Lower bounds from smaller clusters, for charges (+4, −1, −1, −1) of masses (1.5, 1.5, 1.5, 1) in a plane

Four point charges move in a continuous plane, with H = Σ pᵢ²/2mᵢ + Σᵢ<ⱼ qᵢqⱼ/rᵢⱼ and ħ = 1. Particles 1 to 4 have charges +4, −1, −1, −1 and masses 1.5, 1.5, 1.5, 1. E is the bottom of the spectrum, at zero total momentum, with identical particles symmetric in space. Labels such as 12 name groups of particles. Bound E by splitting H.

Bounds are rounded outwards (lower ones down, upper ones up). Gaps, and percentages of them, come from the printed numbers.

If H is split into pieces, E is at least the sum of their ground energies. An attraction −g/r with kinetic energy νk²/2, where the momentum k is conjugate to the separation, has the ground energy −2g²/ν. An isolated pair has ν = 1/mᵢ + 1/mⱼ:
attracting pairs | g | ν | energy alone
12, 13 | 4 | 4/3 | −24
14 | 4 | 5/3 | −19.2

Drop the repulsions (23, 24, 34) and divide each particle's kinetic energy equally among its attractions. Rounded down, the pairs get ν₁₂ = ν₁₃ = 8/9; ν₁₄ = 11/9, so E ≥ −2[2 × 16/(8/9) + 16/(11/9)] ≥ −98.19. Better, particle 1 gives 0.5 to 12 and 0.5 to 13. Then ν₁₂ = ν₁₃ = ν₁₄ = 1, and E ≥ −2[3 × 16/1] = −96.00.

At zero total momentum p₁ can be eliminated, and any combination Σcₙpₙ with cⱼ − cᵢ = 1 (and c₁ = 0) is conjugate to the separation of i and j. A semidefinite program picks
k₁₂ = p₂ + 0.257p₃ + 0.267p₄, ν₁₂ = 1.207
k₁₃ = 0.257p₂ + p₃ + 0.267p₄, ν₁₃ = 1.207
k₁₄ = 0.175p₂ + 0.175p₃ + p₄, ν₁₄ = 1.494
To three decimals, Σνk² is 1.332p₂² + 1.332p₃² + 1.666p₄² + 1.332p₂·p₃ + 1.333p₂·p₄ + 1.333p₃·p₄, and twice the kinetic energy is 1.333p₂² + 1.333p₃² + 1.667p₄² + 1.333p₂·p₃ + 1.333p₂·p₄ + 1.333p₃·p₄. Unrounded, the latter minus the former is positive semidefinite. So E ≥ −2[2 × 16/1.207 + 16/1.494] ≥ −74.45.

A triple can also keep part of a repulsion. Each takes a positive part of the kinetic form, which fixes its three ν (rounded here, with their shares of the isolated values; the rest of each is spent in triples that lack that pair). Its energy is at least inf (hφ)/φ for its Hamiltonian h and any φ > 0 (Barta). Here log φ is a polynomial of 255 terms in compactified distances, and Bernstein expansions verify the infimum. With optimized shares:
123: potential −2.12/r₁₂ − 2.12/r₁₃ + 1/r₂₃, with ν₁₂ = 0.6889 (52%), ν₁₃ = 0.6889 (52%), ν₂₃ = 0.5326 (40%). Its pair 12 alone would have −13.05, and the triple is above −20.484.
124 (and likewise 134): potential −1.88/r₁₂ − 2/r₁₄ + 1/r₂₄, with ν₁₂ = 0.6169 (46%), ν₁₄ = 0.8106 (49%), ν₂₄ = 0.6530 (39%). Its pair 12 alone would have −11.46, and the triple is above −16.162.
So E ≥ −20.484 − 2 × 16.162 ≥ −52.81.

From above, 200 correlated Gaussians give E ≤ −51.69, in ball arithmetic. Relative to that energy:
pieces | E ≥ | gap | seconds
pairs, equal shares | −98.19 | 90% | –
pairs, tuned shares | −96.00 | 86% | –
pairs, mixed momenta | −74.45 | 44% | 0.02
triples | −52.81 | 2.2% | 59
Thus −52.81 ≤ E ≤ −51.69, from the row for triples. Triples close 95% of the gap that pairs leave.

The rest is uncertified. The triples' own trial energies add up to −52.45, so up to about 32% of their gap comes from bounding them, and the rest from the splitting. With the repulsions dropped, the best triples would give about −73.3. In the Gaussian state the repulsion is 6.72 (23) and 11.0 (24, 34), or 78% of the pairs' gap of 22.76. Each triple's mean in that state exceeds its bound. The last column is the loss, relative to |E|, of the best splitting without that triple and its copies.
triple | mean | excess, over all copies | loss without it
123 | −20.096 | 0.388 | 15%
124 (×2) | −15.799 | 0.726 | 25%

The relaxations' optimal ⟨1/r⟩, beside the Gaussian state's:
pairs | coupling | pairs' optimum | triples' optimum | Gaussians
12, 13 | −4 | 13.3 | 11 | 11.1
14 | −4 | 10.7 | 8.2 | 8.13
23 | +1 | dropped | 6.5 | 6.72
24, 34 | +1 | dropped | 5.3 | 5.51